Ground-state bootstrap of an anharmonic well in a magnetic field

A spinless particle of unit mass and charge moves in ℝ², with ħ = 1, in a uniform field B = 2 across the plane. H = ½(p − A)² + V, with A = ½B(−y, x) and
  V = −3(x² + y²) + 0.5(x² + y²)² + 0.5(x² + y²)³ + 2x².
Bound the ground energy E₀ on both sides.

Bounds, including those on V and trial energies, are rounded outwards (lower ones down, upper ones up). Widths, growth factors and percentages come from the printed numbers, and keep two significant digits.

Expanded,
  H = 0.5p_x² + 0.5p_y² − xp_y + yp_x + 0.5x⁶ + 1.5x⁴y² + 1.5x²y⁴ + 0.5y⁶ + 0.5x⁴ + x²y² + 0.5y⁴ − 0.5x² − 2.5y².
Means are averaged over the symmetries (x, y) → (−x, −y); y → −y with complex conjugation. The equations of motion are
  i[H, x] = p_x + y
  i[H, y] = p_y − x
  i[H, p_x] = p_y − 3x⁵ − 6x³y² − 3xy⁴ − 2x³ − 2xy² + x
  i[H, p_y] = −p_x − 3x⁴y − 6x²y³ − 3y⁵ − 2x²y − 2y³ + 5y
and stationarity gives
  O = xy: ⟨xp_y⟩ + ⟨yp_x⟩ − ⟨x²⟩ + ⟨y²⟩ = 0
  O = xp_x: ⟨p_x²⟩ + ⟨xp_y⟩ + ⟨yp_x⟩ − 3⟨x⁶⟩ − 6⟨x⁴y²⟩ − 3⟨x²y⁴⟩ − 2⟨x⁴⟩ − 2⟨x²y²⟩ + ⟨x²⟩ = 0
  O = yp_y: ⟨p_y²⟩ − ⟨xp_y⟩ − ⟨yp_x⟩ − 3⟨x⁴y²⟩ − 6⟨x²y⁴⟩ − 3⟨y⁶⟩ − 2⟨x²y²⟩ − 2⟨y⁴⟩ + 5⟨y²⟩ = 0
No operator lowers the ground energy, so ⟨O†[H, O]⟩ ≥ 0:
  O = x − iy: −⟨xp_y⟩ + ⟨yp_x⟩ + ⟨x²⟩ + ⟨y²⟩ + 1 ≥ 0
  O = p_x + ip_y: −⟨p_x²⟩ − ⟨p_y²⟩ + 3⟨x⁵p_y⟩ − 3⟨x⁴yp_x⟩ + 6⟨x³y²p_y⟩ − 6⟨x²y³p_x⟩ + 3⟨xy⁴p_y⟩ − 3⟨y⁵p_x⟩ + 2⟨x³p_y⟩ − 2⟨x²yp_x⟩ + 2⟨xy²p_y⟩ − 2⟨y³p_x⟩ − ⟨xp_y⟩ + 5⟨yp_x⟩ + 9⟨x⁴⟩ + 18⟨x²y²⟩ + 9⟨y⁴⟩ + 4⟨x²⟩ + 4⟨y²⟩ − 3 ≥ 0
  O = p_x − ip_y: ⟨p_x²⟩ + ⟨p_y²⟩ − 3⟨x⁵p_y⟩ + 3⟨x⁴yp_x⟩ − 6⟨x³y²p_y⟩ + 6⟨x²y³p_x⟩ − 3⟨xy⁴p_y⟩ + 3⟨y⁵p_x⟩ − 2⟨x³p_y⟩ + 2⟨x²yp_x⟩ − 2⟨xy²p_y⟩ + 2⟨y³p_x⟩ + ⟨xp_y⟩ − 5⟨yp_x⟩ + 9⟨x⁴⟩ + 18⟨x²y²⟩ + 9⟨y⁴⟩ + 4⟨x²⟩ + 4⟨y²⟩ − 3 ≥ 0
  O = p_x − ix: −⟨p_x²⟩ + ⟨xp_y⟩ − ⟨yp_x⟩ − 3⟨x⁶⟩ − 6⟨x⁴y²⟩ − 3⟨x²y⁴⟩ + 5.5⟨x⁴⟩ + 7⟨x²y²⟩ + 1.5⟨y⁴⟩ + 4⟨x²⟩ + ⟨y²⟩ ≥ 0
  O = p_y − iy: −⟨p_y²⟩ + ⟨xp_y⟩ − ⟨yp_x⟩ − 3⟨x⁴y²⟩ − 6⟨x²y⁴⟩ − 3⟨y⁶⟩ + 1.5⟨x⁴⟩ + 7⟨x²y²⟩ + 5.5⟨y⁴⟩ + ⟨x²⟩ + 8⟨y²⟩ − 2 ≥ 0
Products of x and p are Weyl-ordered.

The lowest Landau level and V ≥ −2.031, which a sum of squares proves, give E₀ ≥ −1.031. With mixed moments, H equals 0.32 + Σ v†Gv, where the positive pivots of G's Gaussian elimination show that it is a sum of squares:
  v = (y², 1), G = [0.6, −0.434; −0.434, 0.33], pivots ≈ 0.60, 0.016
    v†Gv = 0.6y⁴ − 0.868y² + 0.33
  v = (p_y, ip_x, iy³, xy², x³, iy, x), G = [0.5, −0.203, −0.456, 0, 0, −0.159, −0.5; −0.203, 0.5, 0, 0.773, 0.416, 0.5, 0.491; −0.456, 0, 0.5, −0.342, −0.184, −0.05, 0.328; 0, 0.773, −0.342, 1.5, 0.75, 0.805, 0.5; 0, 0.416, −0.184, 0.75, 0.5, 0.433, 0.25; −0.159, 0.5, −0.05, 0.805, 0.433, 0.509, 0.459; −0.5, 0.491, 0.328, 0.5, 0.25, 0.459, 0.748], pivots ≈ 0.50, 0.42, 0.0020, 0.069, 0.080, 0.0025, 0.0058
    v†Gv = 0.5p_x² + 0.5p_y² − xp_y + yp_x + 0.5x⁶ + 1.5x⁴y² + 1.5x²y⁴ + 0.5y⁶ + 0.5x⁴ + x²y² − 0.1y⁴ − 0.5x² − 1.632y² − 0.65
So E₀ ≥ 0.32.

By themselves, squares O†O with O above weight 3 add nothing, since their leading terms can't cancel. They count in the rows that impose both ⟨O†O⟩ ≥ 0 and ⟨O†[H, O]⟩ ≥ 0. The weights are 1 for x and y and 3 for each momentum. The table has the least and greatest ⟨H⟩ that the constraints allow, for all O up to a weight, from exactly checked semidefinite duals. The width between them is relative to E₀ − min V ≈ 2.65.

constraints | free moments | lower | upper | width | seconds
squares only | 17 | 0.34 | none | — | 0.02
both, weight 3 | 17 | 0.34 | 1.18 | 0.32 | 0.07
both, weight 4 | 30 | 0.595 | 0.76 | 0.062 | 0.1
both, weight 5 | 46 | 0.6185 | 0.699 | 0.030 | 0.3
both, weight 6 | 63 | 0.620152 | 0.62029 | 5.2×10⁻⁵ | 1
both, weight 7 | 87 | 0.62016451 | 0.62016455 | 1.5×10⁻⁸ | 3

A trial state with 46 oscillator states a mode gives E₀ ≤ 0.62016452. With constraints left out at weight 6, each bound's distance from the opposite end of the best interval, [0.62016451, 0.62016452], grows by the factor in brackets:

restriction | lower | upper
momenta appear in no product | 0.566 (×4300) | 1.13 (×4100)
no product of two momenta | 0.620122 (×3.4) | 0.691 (×560)
no O above weight 3 mixes variables | 0.604 (×1300) | 0.83 (×1700)
⟨O†[H, O]⟩ ≥ 0 only to weight 5, stationarity kept | 0.620132 (×2.6) | 0.62036 (×1.6)
⟨O†O⟩ only to weight 5 | 0.61997 (×16) | 0.687 (×530)

With ⟨H⟩ at most the trial state's energy, the constraints bound other means, beside uncertified values.

mean of | certified at weight 6 | an optimum with squares only
L = xp_y − yp_x | [0.08682, 0.08692] | 0.51
x² + y² | [0.66074, 0.66080] | 0.92
x² − y² | [−0.22988, −0.22980] | −0.53
(x² + y²)² | [0.72271, 0.72280] | 0.91

The trial states (x + iy)ᵐ exp(−(x² + y²)/4v) have energies
  m = 0: 0.25/v − 3v + 4v² + 24v³ ≤ 0.874 at v = 0.26
  m = 1: 0.5/v − 1 − 6v + 12v² + 96v³ ≤ 1.540 at v = 0.21
At B = 0, weight 6 and a trial state put the ground energy in [0.317875, 0.317893], so the diamagnetic shift is in [0.3022715, 0.3022896]. Keeping the zero-field state adds B²⟨x² + y²⟩/8 ≈ 0.3510, which is 16% above the shift's upper bound. In other fields, at weight 6:

B | E₀ | ⟨xp_y − yp_x⟩
1 | [0.39639, 0.39651] | [0.0351, 0.0353]
3 | [0.95648, 0.95690] | [0.1891, 0.1906]
4 | [1.357, 1.370] | [0.43, 0.56]